Choosing moments to bound the energy of a C₁₁H₁₁ radical with one pentagon in the Hubbard model

The molecule is C₁₁H₁₁, with the SMILES [CH2]C1=CC(=C)C(C=C)=C1C=C. Its 11 carbons, numbered in that order, have one π orbital each, and the 11 bonds are 1–2–3–4–5, 6–7–8, 9–10–11, 2–9, 4–6 and 6–9. The Hamiltonian is H = −t Σ hᵢⱼ + U Σ nᵢ↑nᵢ↓, where hᵢⱼ = Σσ (c†ᵢσ cⱼσ + h.c.) hops along a bond. Here t = 1 and U = 8, so energies are in units of t.

E₀ is the lowest energy of this finite lattice model with 11 π electrons. Which of eight families of constraints raise a lower bound on it most?

Bounds are rounded outwards (lower ones down, upper ones up). Unless stated otherwise, gaps and percentages come from the printed numbers.

The Hückel levels are −2.389, −1.481, −1.367, −1, −0.394, 0, 0.311, 1, 1.185, 1.965 and 2.170, so 11 free electrons leave an open shell, with one in the orbital at 0, at a total of −13.26. With the interaction, the best determinant found gives E₀ ≤ −2.472, and a Lanczos vector of spin 1/2 over 213,444 determinants gives E₀ ≤ −3.466. Their difference, 0.994, serves as the correlation energy.

A ground state chosen with total Sᶻ = ½ makes the matrix ⟨A†B⟩ positive semidefinite for A, B in any list of operators, and has ⟨A†(Σnᵢ − 11)⟩ = ⟨A†(Sᶻ − ½)⟩ = 0, so the least ⟨H⟩ under these conditions is a lower bound. The first list has 1, cᵢσ, nᵢ, nᵢ↑nᵢ↓, cᵢ↑cᵢ↓, the spins Sᵢ and their adjoints. Averaging over the symmetry (1↔5, 2↔4, 6↔9, 7↔10, 8↔11) leaves 393 unknown moments, and the bound is −13.239. No state has the optimal moments found. They make atom 7 empty, single and double with probabilities p₀ = 0.000, p₁ = 1.000 and p₂ = 0.000, for which Cauchy–Schwarz limits √(⟨h₆₇⟩² + ⟨h₇₈⟩²) to √(8p₁)(√p₀ + √p₂) = 0.00, yet they have √(0.927² + 1.745²) = 1.98.

At atom 2 the equations of motion are
  [c₂↑, H] = −c₁↑ − c₃↑ − c₉↑ + 8n₂↓c₂↑,
  [n₂↓c₂↑, H] = 8n₂↓c₂↑ − (n₂↓c₁↑ − S⁻₂c₁↓ + c†₁↓c₂↑c₂↓) − (n₂↓c₃↑ − S⁻₂c₃↓ + c†₃↓c₂↑c₂↓) − (n₂↓c₉↑ − S⁻₂c₉↓ + c†₉↓c₂↑c₂↓).
They suggest some of these eight candidates, each taken together with adjoints, spin-rotated images and i ↔ j:
- Hubbard operators: nᵢ↓cᵢ↑ on the 11 atoms
- hops: Σσ c†ᵢσ cⱼσ on the 11 bonds
- singlet pairs: cᵢ↑cⱼ↓ − cᵢ↓cⱼ↑ on the 11 bonds
- spin-dressed electrons: Sᶻᵢcⱼ↑ + S⁻ᵢcⱼ↓ on the 11 bonds
- charge-dressed electrons: nᵢcⱼ↑ on the 11 bonds
- assisted hops: Σσ (nᵢ,−σ − ½)c†ᵢσ cⱼσ on the 11 bonds
- spin-dressed Hubbard operators: Sᶻᵢ(nⱼ↓ − ½)cⱼ↑ + S⁻ᵢ(nⱼ↑ − ½)cⱼ↓ on the 11 bonds
- three-site density matrices: ρ ⪰ 0 on the 15 connected triples

Each round tries every candidate left. The table gives the share of the remaining gap that it closes, and the best is kept. A row ends when its family is kept. We stop after four rounds. Figures for sets whose bounds aren't printed use unrounded values.

candidate | round 1 | round 2 | round 3 | round 4
Hubbard operators | 89%
hops | 71% | <0.1% | 0.2% | 1%
singlet pairs | 76% | 0% | 0% | 3%
spin-dressed electrons | <0.1% | 60%
charge-dressed electrons | 80% | 16% | 3% | 10%
assisted hops | 68% | <0.1% | 0.1% | 0.4%
spin-dressed Hubbard operators | 0.1% | 47% | 19% | 34%
three-site density matrices | 86% | 28% | 40%

round | added | moments | largest block | seconds for the kept set | E₀ ≥ | gap/correlation energy
1 | Hubbard operators | 563 | 17 | 0.7 | −4.543 | 108%
2 | spin-dressed electrons | 1197 | 23 | 3.2 | −3.899 | 44%
3 | three-site density matrices | 2258 | 23 | 19 | −3.727 | 26%
4 | spin-dressed Hubbard operators | 3022 | 34 | 40 | −3.639 | 17%

The spin-dressed electrons work together with the Hubbard operators: they raise the bound by under 0.001 in round 1, but by 0.644 in round 2. Once the Hubbard operators are in, the gain from three-site density matrices falls from 8.425 to 0.304. Leaving one family out of the final set multiplies its gap by 3.8 (Hubbard operators), 2.1 (spin-dressed electrons), 2.0 (three-site density matrices) and 1.51 (spin-dressed Hubbard operators).

Here are some uncertified moments of the optima found, beside the symmetry-averaged trial state's. Spin correlations are left out where the energy needn't fix them yet.

moment | round 1 | round 2 | round 4 | trial state
⟨n₂⟩ | 1.001 | 1.000 | 1.000 | 0.999
⟨n₃⟩ | 1.001 | 1.000 | 1.000 | 1.001
⟨n₇⟩ | 0.999 | 1.000 | 1.000 | 1.000
⟨n₁↑n₁↓⟩ | 0.020 | 0.021 | 0.021 | 0.023
⟨n₂↑n₂↓⟩ | 0.057 | 0.052 | 0.051 | 0.047
⟨n₃↑n₃↓⟩ | 0.038 | 0.037 | 0.037 | 0.032
⟨n₆↑n₆↓⟩ | 0.054 | 0.051 | 0.051 | 0.046
⟨n₇↑n₇↓⟩ | 0.042 | 0.041 | 0.039 | 0.038
⟨h₁₂⟩ | 0.732 | 0.687 | 0.663 | 0.733
⟨h₂₃⟩ | 0.715 | 0.630 | 0.604 | 0.527
⟨h₂₉⟩ | 0.677 | 0.554 | 0.516 | 0.384
⟨h₆₇⟩ | 0.725 | 0.636 | 0.546 | 0.471
⟨h₆₉⟩ | 0.666 | 0.657 | 0.688 | 0.710
⟨S₁·S₂⟩ | – | −0.472 | −0.438 | −0.518
⟨S₂·S₃⟩ | – | −0.370 | −0.357 | −0.294
⟨S₂·S₉⟩ | – | −0.297 | −0.261 | −0.143
⟨S₆·S₇⟩ | – | −0.411 | −0.306 | −0.237

The mean occupations per one-electron orbital, each rounded on its own, are:

level | round 1 | round 2 | round 4 | trial state
−2.389 | 1.767 | 1.672 | 1.648 | 1.602
−1.481 | 1.582 | 1.527 | 1.486 | 1.448
−1.367 | 1.547 | 1.516 | 1.493 | 1.479
−1.000 | 1.422 | 1.416 | 1.397 | 1.409
−0.394 | 1.175 | 1.210 | 1.215 | 1.251
0.000 | 0.998 | 0.993 | 1.001 | 1.000
0.311 | 0.862 | 0.811 | 0.815 | 0.777
1.000 | 0.575 | 0.576 | 0.594 | 0.587
1.185 | 0.505 | 0.524 | 0.548 | 0.554
1.965 | 0.305 | 0.397 | 0.423 | 0.470
2.170 | 0.261 | 0.358 | 0.381 | 0.422

With the multipliers checked in interval arithmetic, the families kept give −3.639 ≤ E₀ ≤ −3.466. For other values of U, here is the bracket with the first list and Hubbard operators, and the share of it that one more family closes. Families that would need 1800 moments or more in the original model are left out.

U | 1 | 2 | 4 | 16
E₀ ≤ | −10.818 | −8.827 | −6.060 | −1.805
E₀ ≥ | −11.030 | −9.383 | −7.071 | −2.545
hops | 0% | 0% | 0% | 0.2%
singlet pairs | 0% | 0% | 0% | 0.1%
spin-dressed electrons | 56% | 56% | 56% | 65%
charge-dressed electrons | 22% | 17% | 16% | 14%
assisted hops | 0% | 0% | 0% | 0.2%
spin-dressed Hubbard operators | 16% | 18% | 25% | 65%